Thermal magnetization of the spin-½ anisotropic XY ferromagnet in a field on the quartz net at T = 10

The infinite quartz net has sites A, B and C in each cell (x,y,z). The bonds are A–B, A–B(−1,0,0), A–C(−1,0,−1), A–C(0,−1,−1), B–C, B–C(0,−1,0) and their translates, where a bare letter means cell 0. Each site has Pauli matrices X, Y, Z, and H is the sum of −2 XᵢXⱼ − YᵢYⱼ over bonds and −3 Zᵢ over sites. Bound ⟨Z₁⟩, where spin 1 is on A, in any equilibrium state at temperature T = 10 that has all of H's symmetries.

Bounds are rounded outwards (lower ones down, upper ones up), unless marked "about". Gaps come from the printed numbers.

In equilibrium no local operator a can lower the free energy, which gives the energy–entropy balance ⟨a†[H,a]⟩/T ≥ ⟨a†a⟩ ln(⟨a†a⟩/⟨aa†⟩). The right side is convex, and so at least its tangent (1 + t)⟨a†a⟩ − c⟨aa†⟩ whenever c ≥ eᵗ.

Number the nearby sites 2 = B, 3 = B(−1,0,0), 4 = C(−1,0,−1), 5 = C(0,−1,−1), 6 = A(1,0,0), 7 = C, 8 = C(0,−1,0). Then [H, X₁] = 2iZ₁Y₂ + 2iZ₁Y₃ + 2iZ₁Y₄ + 2iZ₁Y₅ − 6iY₁ and [H, Z₁] = 4iY₁X₂ − 2iX₁Y₂ + 4iY₁X₃ − 2iX₁Y₃ + 4iY₁X₄ − 2iX₁Y₄ + 4iY₁X₅ − 2iX₁Y₅, and so on. Symmetry, with complex conjugation, reduces the averages needed below to m₁ = ⟨Z₁⟩, m₂ = ⟨X₁X₂⟩, m₃ = ⟨Y₁Y₂⟩ and m₄ = ⟨Z₁Z₂⟩. Each inequality is scaled to whole numbers.

For a lower bound:
a = X₂ + iY₂ has ⟨a†a⟩ = 2 − 2m₁, ⟨aa†⟩ = 2 + 2m₁ and ⟨a†[H,a]⟩ = −12 + 12m₁ + 16m₂ + 8m₃, and with t = 1/4, c = 9/7 gives −79 + 439m₁ + 112m₂ + 56m₃ ≥ 0.
As no m exceeds 1 in size, m₁ ≥ −89/439, about −0.203.

For an upper bound:
a = X₂ − iY₂ has ⟨a†a⟩ = 2 + 2m₁, ⟨aa†⟩ = 2 − 2m₁ and ⟨a†[H,a]⟩ = 12 + 12m₁ + 16m₂ + 8m₃, and with t = 1, c = 11/4 gives 27 − 83m₁ + 16m₂ + 8m₃ ≥ 0.
The positive operator (1 − X₁X₃)(1 − Y₁Y₃) gives 1 − m₂ − m₃ − m₄ ≥ 0.
The positive operator (1 − Z₃)(1 − Z₁) gives 1 − 2m₁ + m₄ ≥ 0.
Added with weights 1, 7, 7, these make 41 − 97m₁ + 9m₂ + m₃ ≥ 0. As no m exceeds 1 in size, m₁ ≤ 51/97, about 0.526.

Imposing this for every a on k connected sites, at 12 equally spaced t up to ±1.1, with stationarity and positive density matrices on k + 1 sites, is a semidefinite program. Gaps are relative to the last interval's midpoint, 0.265.
k | shapes of k sites | unknown averages | m₁ ≥ | m₁ ≤ | gap | time
1 | 1 | 4 | −0.133 | 0.474 | 229% | 0.08 s
2 | 1 | 28 | 0.150 | 0.363 | 80% | 0.2 s
3 | 3 | 245 | 0.186 | 0.343 | 59% | 8 s

At k = 3, the range is [−0.989, 0.989] without the balance inequalities, [0.184, 0.601] with only the negative t, [0.166, 0.343] with only the positive t, and [0.180, 0.348] with four t up to ±0.9. Leaving out stationarity gives [0.185, 0.344]. At other temperatures, with the t spaced to suit, it is [0.069, 0.080] at T = 40, [0.125, 0.166] at T = 20, [0.161, 0.592] at T = 5 and [0.114, 0.783] at T = 5/2.